The vertical singlet–triplet gap of 1,4-dichlorobenzene, by partitioning

1,4-Dichlorobenzene, C₆H₄Cl₂, has the SMILES Clc1ccc(Cl)cc1, whose order numbers its heavy atoms. It is held planar, with these (y, z) in Å and their images under y → −y and z → −z: Cl1 (0, −3.11), C2 (0, −1.39), C3 (−1.21, −0.70). Hydrogens lie on the outer bisectors, with C–H = 1.09 Å. Ĥ is the Coulomb Hamiltonian of 10 π electrons (64 more are frozen) in 8 orbitals: π₁² π₂² π₃² π₄² π₅² of Hartree–Fock (RHF) in cc-pVDZ, and the 3 virtual π combinations closest to the STO-3G space. Its rounded integrals define a finite-basis problem, not the continuum one. Energies are in mEh, with totals counted from E(RHF) = −1148.560 Eh. The Fock levels are π₁ −568 (17% each on C2 and C5), π₂ −518 (37% each on Cl1 and Cl6), π₃ −454 (36% each on Cl1 and Cl6), π₄ −364, π₅ −335 (23% each on C2 and C5), π₆ 204 (32% each on C2 and C5), π₇ 209 and π₈ 431. Percentages are uncertified weights of orbitals on atoms and, below, of vectors in excitations i → a of the RHF determinant (only the largest are listed). The active orbitals are then relaxed to minimize the mean energy of the two states below (CASSCF), and keep their names.

Bound G = E(triplet) − E(singlet) between the lowest states of each spin in these orbitals (labels in D₂h), from growing sets of perturbatively selected configurations. Bounds are rounded outwards. Widths are taken from the printed bounds; other table entries, intermediate steps and diagnostics use unrounded values.

As an exception, the bounds on G come from the printed bounds on the two energies. The Ritz bound U is rounded up.

Each set starts from the heaviest configuration in its spin's lowest state, as found by an untimed diagonalization. The kept configurations give a Ritz bound U, with residual r. Replacing Ĥ's block among the others by anything smaller gives a lower bound, as a small Schur complement. Two choices are a flat floor q, and a scaled diagonal U + κ(D − U), with D each configuration's mean energy. The best q and κ are found from that whole block, and proved by Cholesky factorizations. For small r, the scaled bound is usually about U − e₂/κ, where e₂ = Σr²/(D − U) is the second-order correction.

The singlet (320 ¹Ag states) starts from RHF's occupations. Its largest second-order terms are 15.1 (π₄ π₅ → π₆ π₇), 11.2 (π₄² → π₇²) and 7.07 (π₅² → π₆²). With a residual norm of 222.07 and q = 225, the flat bound is 113.58 − √(111.42² + 222.07²) ≈ −134.9.
kept | ms | U | ‖r‖ | q | flat bound | e₂ | κ | scaled bound | state that limits κ
1 | 19 | 2.2 | 222 | 225 | −134.9 | 67.7 | 0.33 | −128.1 | 14% π₅² → π₆²
4 | 17 | −22.2 | 197 | 244 | −133.5 | 42.1 | 0.37 | −115.6 | 23% π₅² → π₆²
12 | 17 | −46.5 | 156 | 332 | −111.0 | 22.6 | 0.48 | −94.1 | 7.3% π₄² π₅² → π₆² π₇²
32 | 18 | −66.3 | 84.1 | 350 | −87.7 | 4.70 | 0.57 | −75.7 | 5.0% π₂ π₃ π₅ → π₆ π₇²
72 | 22 | −70.5 | 47.5 | 357 | −77.3 | 1.30 | 0.61 | −72.9 | 8.5% π₂ π₃² π₅ → π₆² π₇²
144 | 33 | −71.90 | 21.3 | 511 | −72.82 | 0.234 | 0.66 | −72.29 | 13% π₂ π₃² π₅ → π₆² π₇²
With 72 kept, the scaled bound is 0.73 under the uncertified −72.172, and the flat one 5.1. Plain U − e₂ is no bound: with 1 kept it gives −65.5, above that −72.172.

The triplet (384 ³B₁u states) starts from π₅ → π₆. Left outside is a state that is 85% π₄ → π₇, too low for a useful κ. With a residual norm of 229.75 and q = 90, the flat bound is 137.69 − √(47.69² + 229.75²) ≈ −97.0.
kept | ms | U | ‖r‖ | q | flat bound | e₂ | κ | scaled bound | state that limits κ
1 | 14 | 185.4 | 230 | 90 | −97.0 | – | – | – | 85% π₄ → π₇
6 | 25 | 150.1 | 229 | 350 | −1.5 | 78.3 | 0.31 | 2.1 | 9.9% π₁ → π₈
13 | 25 | 108.0 | 179 | 449 | 28.1 | 31.1 | 0.44 | 44.4 | 6.2% π₁ π₃ → π₆ π₈
37 | 27 | 87.8 | 136 | 476 | 37.5 | 16.8 | 0.51 | 52.4 | 6.2% π₁ π₃ → π₆ π₈
90 | 33 | 71.2 | 75.1 | 544 | 57.0 | 3.99 | 0.62 | 63.9 | 6.2% π₃ π₅ → π₆²
174 | 54 | 66.91 | 30.2 | 999 | 65.82 | 0.513 | 0.68 | 66.07 | 17% π₁ π₂ π₃ π₅ → π₆ π₇² π₈
With 90 kept, the scaled bound is 2.4 under the uncertified 66.315, and the flat one 9.3. Plain U − e₂ is no bound: with 6 kept it gives 71.8, above that 66.315. Ignoring the signs outside the kept 90, as Gershgorin's discs do, would cut κ from 0.62 to −0.06.

Factorizations show that no other symmetry of either spin in this space falls below its bound. Row by row, with the better lower bound, G lies in [−99.2, 313.5], [24.3, 265.7], [90.9, 202.1], [118.7, 163.5], [134.4, 144.1] and [137.97, 139.20]. The last is [3.754, 3.788] eV, with a width of 0.89% of the uncertified |G| = 138.5 mEh. In this space the singlet is lower, as row 2 is the first to show.